Choosing N-representability conditions beyond P, Q and G: 9 electrons in 8 orbitals of the radical N=B[O]

The radical BHNO (SMILES N=B[O]). It lies in the xy plane. Bond lengths in Å: N–B 1.34; B–O 1.21. We keep 9 electrons in 8 atom-centred combinations of ROHF/6-31G* orbitals of the doublet, and freeze the other 12. They are 1 = sp(N→B), 2 = sp(B→N), 3 = sp(O), 4 = pz(B), 5 = pz(O), 6 = p(B), 7 = p(O), 8 = pz(N).

H = Σ h_pq E_pq + ½ Σ (pq|rs)(E_pq E_rs − δ_qr E_ps), where E_pq = a_p†a_q + b_p†b_q, and a and b annihilate up and down electrons. Our bounds are for this finite model, defined by these rounded integrals, with h_pq = h_qp, (pq|rs) = (qp|rs) = (rs|pq) and all others zero. Repulsion integrals under 3 were replaced by their mean field. All energies are in millihartree.
h11 = −3510, h22 = −3068, h33 = −4639, h44 = −3127, h55 = −4480, h66 = −3071, h77 = −4478, h88 = −2951, h12 = −659, h13 = 20, h16 = −20, h17 = 1, h23 = −16, h26 = −4, h27 = −13, h36 = 2, h37 = −1, h45 = −96, h48 = −94, h58 = −36, h67 = −104
(11|11) = 999, (11|22) = 544, (11|33) = 217, (11|44) = 390, (11|55) = 239, (11|66) = 416, (11|77) = 244, (11|88) = 723, (22|22) = 636, (22|33) = 275, (22|44) = 503, (22|55) = 305, (22|66) = 491, (22|77) = 305, (22|88) = 424, (33|33) = 878, (33|44) = 317, (33|55) = 735, (33|66) = 312, (33|77) = 733, (33|88) = 187, (44|44) = 518, (44|55) = 361, (44|66) = 452, (44|77) = 350, (44|88) = 330, (55|55) = 819, (55|66) = 345, (55|77) = 735, (55|88) = 206, (66|66) = 496, (66|77) = 355, (66|88) = 349, (77|77) = 815, (77|88) = 209, (88|88) = 712
(12|12) = 17, (16|16) = 7, (18|18) = 93, (23|23) = 3, (24|24) = 65, (26|26) = 51, (28|28) = 9, (34|34) = 5, (35|35) = 89, (36|36) = 5, (37|37) = 89, (45|45) = 7, (46|46) = 26, (48|48) = 6, (57|57) = 41, (67|67) = 8, (68|68) = 4
(11|12) = 7, (11|13) = −5, (11|23) = 17, (11|26) = 7, (11|45) = −13, (11|58) = 12, (11|67) = −24, (22|12) = 36, (22|13) = −5, (22|23) = 22, (22|26) = 3, (22|45) = −10, (22|48) = 10, (22|67) = −8, (33|12) = −6, (33|13) = −7, (33|23) = 5, (33|26) = 4, (33|45) = −22, (33|48) = −12, (33|58) = 14, (33|67) = −18, (44|12) = 14, (44|13) = −7, (44|23) = 14, (44|26) = 6, (44|45) = 3, (44|58) = −3, (44|67) = 4, (55|12) = −6, (55|13) = −10, (55|23) = 10, (55|26) = 4, (55|45) = −13, (55|48) = −14, (55|58) = 13, (55|67) = −8, (66|12) = 9, (66|13) = −8, (66|23) = 14, (66|26) = 7, (66|48) = −4, (66|67) = 4, (77|12) = −7, (77|13) = −10, (77|23) = 10, (77|26) = 5, (77|45) = −12, (77|48) = −13, (77|58) = 12, (77|67) = −9, (88|12) = −3, (88|13) = −5, (88|23) = 11, (88|45) = −11, (88|48) = −6, (88|58) = 12, (88|67) = −21
(12|48) = 6, (14|18) = 3, (14|24) = 5, (14|28) = 3, (15|35) = −3, (16|17) = −3, (17|37) = −3, (18|24) = 25, (18|25) = −5, (18|28) = 11, (18|68) = −3, (24|25) = −10, (24|28) = 17, (24|34) = −7, (24|35) = 3, (25|28) = −3, (26|27) = −7, (26|36) = −6, (34|35) = −11, (35|38) = 4, (36|37) = −11, (45|67) = 5, (46|57) = 5

How cheaply can we bound the energy E of the lowest doublet to within 0.5? The variational 2-RDM (two-electron reduced density matrix) lower bound, or bootstrap, is a semidefinite program. Its unknowns are the one- and two-body moments (expectation values), and it minimizes ⟨H⟩ under conditions that the true state meets. The moments that it finds, the minimizer, need not be those of any state. They can be taken real, and averaged over spin rotations and the changes of orbitals' signs that leave H unchanged. For an open shell, averaging over rotations makes the program smaller but the bound weaker. We start with the sum rules ⟨N⟩ = 9, ⟨E_pq N⟩ = 9⟨E_pq⟩ and ⟨S²⟩ = ¾, and with ⟨O†O⟩ ≥ 0 for every O that removes two electrons (the P condition), adds two (Q) or moves one (G). At each step we try further conditions, going on to larger ones, up to a limit, if none gains much. We shortlist them by their results, and from that list keep the cheapest that meets the target, or else the cheapest that gains at least two thirds as much as the best.

For orbital 1, say, α1 = a1†a1, β1 = b1†b1, α1′ = 1 − α1, n1 = E11, m1 = 2 − n1, q1 = n1 − 1, S1 is its spin, and z1, s1 and d1 project on zero, single and double occupation. A configuration lists the number of electrons in each orbital. The upper bound comes from a trial state, here the lowest doublet eigenvector, at −21757.93. Its main configurations, with their weights rounded down, are 11211021 15.8%, 20211021 11.8%, 11202021 10.6%, 11202111 10.2%, 20202021 7.8%, 20202111 7.5%. Numbers are computed in floating point unless they are called proved. Proved bounds are rounded outwards. Unproved energies and gains can be off by 1 in their last digit, as we round them so that they add up. Working uses the printed numbers, an expectation value given without working uses the unrounded moments, and a 0 may be a small number rounded.

Step 1. P, Q and G give −21770.43, which leaves a gap of 12.50. We show a few of the moments, rounded, in units of 10⁻⁴. We mostly pick ones that differ a lot from the trial state's, or that a test below depends on.
moment | meaning | trial state | minimizer
d6 | p(B) doubly occupied | 203 | 186
m3n6 | holes in sp(O) times electrons in p(B) | 37 | 56
S2·S6 | spin correlation of sp(B→N) and p(B) | 32 | 122
S4·S5 | spin correlation of pz(B) and pz(O) | −2996 | −3049
S4·S8 | spin correlation of pz(B) and pz(N) | −918 | −1337
S6·S8 | spin correlation of p(B) and pz(N) | −6 | 108
E84 | an electron from pz(B) to pz(N) | 3696 | 3973
Against the trial state, the minimizer changes the terms of H that move no electrons by −10.9. Among the others, it saves most on moving an electron from pz(B) to pz(N) (−9.4).

To find the numbered tests, we scan thousands of simple inequalities at the minimizer, and pick a few that it breaks, favouring short ones with a large estimated gain.

(1) X = m3 + m7 − n6, or 4 less the electrons in sp(O), p(B) and p(O), takes integer values, so X² ≥ X.
⟨X⟩ = ⟨m3 + m7 − n6⟩ = 121 + 4029 − 3969 = 181
⟨X²⟩ = ⟨m3 + n6 + m7 + 2 z3 + 2 d6 + 2 z7 − 2 m3n6 + 2 m3m7 − 2 n6m7⟩ = 121 + 3969 + 4029 + 2(14) + 2(186) + 2(188) − 2(56) + 2(28) − 2(4353) = 133
⟨½X(X − 1)⟩ = ½(133) − ½(181) = −24, which is impossible. The trial state gives 8.5. Mixing in 24/32.5 ≈ 74% of the trial state would repair it, so alone it can close at most that much of the gap.

(2) An odd number of electrons in pz(B), pz(O) and pz(N) leaves a net spin. With Y = q4 + q5 + q8 and T = S4 + S5 + S8, Y + 2Tz is odd, so its square is at least 1, and averaging over rotations gives 3Y² + 4T² ≥ 3.
⟨Y²⟩ = ⟨3 − s4 − s5 − s8 + 2 q4q5 + 2 q4q8 + 2 q5q8⟩ = 30000 − 5058 − 5071 − 8841 + 2(−4347) + 2(−630) + 2(−510) = 56
⟨T²⟩ = ⟨¾ s4 + ¾ s5 + ¾ s8 + 2 S4·S5 + 2 S4·S8 + 2 S5·S8⟩ = ¾(5058) + ¾(5071) + ¾(8841) + 2(−3049) + 2(−1337) + 2(829) = 7113.5
⟨3Y² + 4T² − 3⟩ = 3(56) + 4(7113.5) − 30000 = −1378, which is impossible. The trial state gives 108.

(3) Let T = S6 + S7, the spin of p(B) and p(O), and R = S − T. They must couple to spin ½, so T·S = ½(S² + T² − R²) is 0 if T² = 0, and otherwise has these ranges: T² = ¾, −¼ to ¾; T² = 2, −½ to 1. So T² − T·S ≥ 0.
⟨T·R⟩ = ⟨S1·S6 + S2·S6 + S3·S6 + S4·S6 + S5·S6 + S6·S8 + S1·S7 + S2·S7 + S3·S7 + S4·S7 + S5·S7 + S7·S8⟩ = −108 + 122 + (−8) + 99 + (−82) + 108 + 115 + (−132) + 6 + (−76) + 80 + 53 = 177
With T·S = T² + T·R, ⟨T² − T·S⟩ = ⟨−T·R⟩ = −177, which is impossible. The trial state gives 9.5.

Erdahl's T1 condition is ⟨O†O + OO†⟩ ≥ 0 for any sum O of products of three annihilators. The three-body terms cancel. T2 is like T1, but for products of a creator followed by two annihilators. T2′ extends T2 by letting each of its two squares add its own single annihilators, on any of the same orbitals, to O. Braces limit O to some orbitals. Three sets in braces give the orbitals for each of O's three factors. Doublet or quartet limits O to that spin. We can ask that a few orbitals have a positive reduced density matrix, with only the electron numbers and spins that the other orbitals can complete. Its higher moments are new unknowns, shared with any other condition on those orbitals.
A condition's cost is its number of Lagrange multipliers: one for an equation or inequality, and r(r + 1)/2 for each spin block with r rows, which makes 6304 for P, Q and G. Its least eigenvalue is that of its matrix at the current minimizer, in the moments' units, with a row for each distinct product of operators. Its gain is the rise in the bound when we add it and solve again. A density matrix has a row for each allowed state. Higher moments are chosen to make the least eigenvalue as large as possible, even where kept conditions share them.
To search for good orbitals for a type of condition, we estimate the gains of many choices, solve with up to three of the most promising, and list the best. Other candidates may just take the orbitals of a numbered test. In all we solve with 13 conditions, and list 9.
condition | cost | least eigenvalue | gain
(1) alone | 1 | – | 0.12
(3) for every choice of orbitals | 28 | – | 1.56
(2) for every choice of orbitals | 56 | – | 1.08
density matrix of {3,6,7} | 105 | −1.5 | 0.43
T2′ on {4,5,8}†{7}{6,7} | 196 | −93 | 1.52
quartet T2 on {4,5,6,8} | 300 | −124 | 2.05
density matrices of {1,2,8}, {4,5,8} and {6,7,8} | 315 | −9.0 | 4.09
T1 on {5,6}{4,5,8}{5,7,8} | 345 | −103 | 2.62
density matrix of {1,4,5,8} | 944 | −2.2 | 4.10
We keep the density matrices of {1,2,8}, {4,5,8} and {6,7,8}, and the gap falls to 8.41.

Step 2.
moment | meaning | trial state | minimizer
S2·S4 | spin correlation of sp(B→N) and pz(B) | 75 | 185
S2·S8 | spin correlation of sp(B→N) and pz(N) | −171 | −300
S4·S6 | spin correlation of pz(B) and p(B) | 53 | 135
E84 | an electron from pz(B) to pz(N) | 3696 | 3876
E54n6 | an electron from pz(B) to pz(O), times electrons in p(B) | 2727 | 2669

(4) This tests the amplitude for moving an electron from pz(B) to pz(O) with the T1 operators u = b4a6a7, v = b5a6a7 and w = a4b6a7, writing (u,v) for ⟨u†v + vu†⟩.
(u,u) = ⟨β4α6α7 + β4′α6′α7′⟩ = ⟨¼ n6 + ¼ m7 + ¼ q4n6 − ¼ q4m7 − ¼ n6m7 − ⅓ S4·S6 − ⅓ S4·S7 + ⅓ S6·S7⟩ = 4
(v,v) = ⟨β5α6α7 + β5′α6′α7′⟩ = ⟨¼ n6 + ¼ m7 + ¼ q5n6 − ¼ q5m7 − ¼ n6m7 − ⅓ S5·S6 − ⅓ S5·S7 + ⅓ S6·S7⟩ = 5
(w,w) = ⟨α4β6α7 + α4′β6′α7′⟩ = ⟨¼ n6 + ¼ m7 + ¼ q4n6 − ¼ q4m7 − ¼ n6m7 − ⅓ S4·S6 + ⅓ S4·S7 − ⅓ S6·S7⟩ = 1719
(u,v) = ⟨b5†b4α6 − b5†b4α7′⟩ = ⟨⅓ E54n6 − ⅓ E54m7 + ⅙ E64E56 + ⅙ E57E74⟩ = −7
(u,w) = ⟨−a4†b6†b4a6⟩ = ⟨⅔ S4·S6⟩ = 90
(v,w) = ⟨−a6†b5†b6a4⟩ = ⟨−⅙ E54n6 − ⅓ E64E56⟩ = 50
For O = 12u + 10v − w, (O,O) = 144(4) + 100(5) + 1719 + 240(−7) − 24(90) − 20(50) = −2045, which is impossible. The trial state gives 1676.

We solve with 10 conditions, and list 6.
condition | cost | least eigenvalue | gain
quartet T2 on {1,2,3,8} | 300 | −13 | 0.55
density matrices of {1,2,3}, {4,6,7} and {5,6,7} | 315 | −2.4 | 1.43
T1 on {1,2}{1,4,8}{2,3,4,5,8} | 925 | −30 | 1.53
density matrix of {4,5,6,7} | 944 | −0.70 | 0.77
T2 on {1,4,5,6,7,8}†{5,7}{6,7} | 1074 | −34 | 0.46
T2′ on {4,5,6,7,8}†{5,7}{6,7} | 1155 | −34 | 0.46
We keep the density matrices of {1,2,3}, {4,6,7} and {5,6,7}, and the gap falls to 6.98.

Step 3.
moment | meaning | trial state | minimizer
S1·S4 | spin correlation of sp(N→B) and pz(B) | −75 | −166
S2·S4 | spin correlation of sp(B→N) and pz(B) | 75 | 177
S2·S6 | spin correlation of sp(B→N) and p(B) | 32 | 93
E23 | an electron from sp(O) to sp(B→N) | −1031 | −1097
E84 | an electron from pz(B) to pz(N) | 3696 | 3831

We solve with 25 conditions, and list 12. From a long list like this one we also drop some at random, but never the best of all.
condition | cost | least eigenvalue | gain
T2′ on {6,7}†{1,2}{2,3} | 321 | −17 | 0.17
T1 on {2}{1,6,8}{1,2,3,4,6,8} | 345 | −21 | 0.52
T2 on {1,2,3}†{4,5}{4,5,8} | 345 | −26 | 0.36
doublet T2 on {4,5,8}†{1,2,3}{1,2,7} | 903 | −23 | 0.52
T1 on {1,2}{1,4,8}{2,3,4,5,8} | 925 | −22 | 0.82
quartet T2 on {1,2,3,6,7} | 1275 | −20 | 0.54
T2′ on {6,7,8}†{1,6}{1,2,3,6,7} | 2061 | −22 | 0.53
T1 on {1,2,3,4,6,8} | 2695 | −22 | 1.21
T2′ on {1,2,6,7} | 2928 | −27 | 0.33
T2 on {1,4,5,6,7,8}†{1,6}{1,2,3,6,7} | 5559 | −25 | 1.04
doublet T2 on {4,5,6,7}†{1,4,6}{1,2,3,4,6,7} | 5886 | −21 | 0.52
T1 on {1,2,3,4,5,6,8} | 6958 | −31 | 2.14
We keep T1 on {1,2,3,4,5,6,8}, and the gap falls to 4.84.

Step 4.
moment | meaning | trial state | minimizer
S1·S7 | spin correlation of sp(N→B) and p(O) | 30 | 76
S4·S6 | spin correlation of pz(B) and p(B) | 53 | 103
S4·S7 | spin correlation of pz(B) and p(O) | −56 | −110
E23 | an electron from sp(O) to sp(B→N) | −1031 | −1079
E84 | an electron from pz(B) to pz(N) | 3696 | 3786
Against the trial state, the minimizer changes the terms of H that move no electrons by −3.5. Among the others, it saves most on moving an electron from pz(B) to pz(N) (−3.1).

We solve with 12 conditions, and list 9.
condition | cost | least eigenvalue | gain
density matrix of {1,2,6,7} | 944 | −0.57 | 0.43
T2′ on {4,5,8}†{6,7}{4,5,8} | 1252 | −29 | 0.20
quartet T2 on {1,2,3,6,7} | 1275 | −12 | 0.27
density matrices of {1,2,3,7} and {1,2,6,7} | 1888 | −0.58 | 0.60
all of T1 | 15792 | −32 | 1.01
T2′ on {1,4,5,6,7,8}†{4,5,8}{2,4,5,6,7} | 17163 | −41 | 0.80
T2′ on {1,2,3,4,6,8} | 30201 | −21 | 1.45
T2′ on {1,2,4,6,8}†{1,2,5,6,7}{3,4,6,7,8} | 36486 | −63 | 1.16
T2 on {1,2,4,5,6,7,8}†{4,5,7}{1,2,3,4,5,6,8} | 43512 | −43 | 0.91
We keep all of T1, and the gap falls to 3.83.

Step 5.
moment | meaning | trial state | minimizer
S1·S4 | spin correlation of sp(N→B) and pz(B) | −75 | −113
S2·S4 | spin correlation of sp(B→N) and pz(B) | 75 | 113
S2·S8 | spin correlation of sp(B→N) and pz(N) | −171 | −213
E23 | an electron from sp(O) to sp(B→N) | −1031 | −1070
E84 | an electron from pz(B) to pz(N) | 3696 | 3778

We solve with 4 conditions, and list 3.
condition | cost | least eigenvalue | gain
density matrix of {1,4,5,8} | 944 | −0.24 | 0.61
density matrices of {1,4,5,8} and {2,4,5,8} | 1888 | −0.24 | 0.62
doublet T2 on {1,4,5,6,7,8}†{1,4,5,6,7,8}{2,4,5,6,7,8} | 39903 | −16 | 0.30
We keep the density matrix of {1,4,5,8}, and the gap falls to 3.22.

In one more step we solve with 4 conditions, but the one that we would keep narrows the gap by only 4%. We stop without it.

These five additions cost 24324, and fall short of the target. Leaving out each addition in turn would lose 0.09, 0.14, 0.00, 1.03 and 0.61. For comparison, P, Q and G would leave 4.14 with all of T1 at a cost of 15792, or 0.50 with all of T2′ at a cost of 164856.

For the member of the multiplet with Sz = S, which S₊ annihilates, instead of the average over rotations, P, Q and G alone would cost 18200 and leave an energy gap of 5.60.

For the conditions that we kept, the Lagrange multipliers write H as a constant plus terms with nonnegative expectation values (a sum-of-squares certificate, too long to print). Rounding them and the trial state, checking in exact arithmetic and rounding the result outwards proves −21761.15 ≤ E ≤ −21757.92.
Evaluating the certificate in the trial state shows where the remaining gap is, rounded so as to add up: 0.05 in P, 0.26 in Q, 1.08 in G, 0.09 in the density matrices of {1,2,8}, {4,5,8} and {6,7,8}, 0.19 in the density matrices of {1,2,3}, {4,6,7} and {5,6,7}, 1.35 in all of T1 and 0.20 in the density matrix of {1,4,5,8}. The other condition has under 0.01.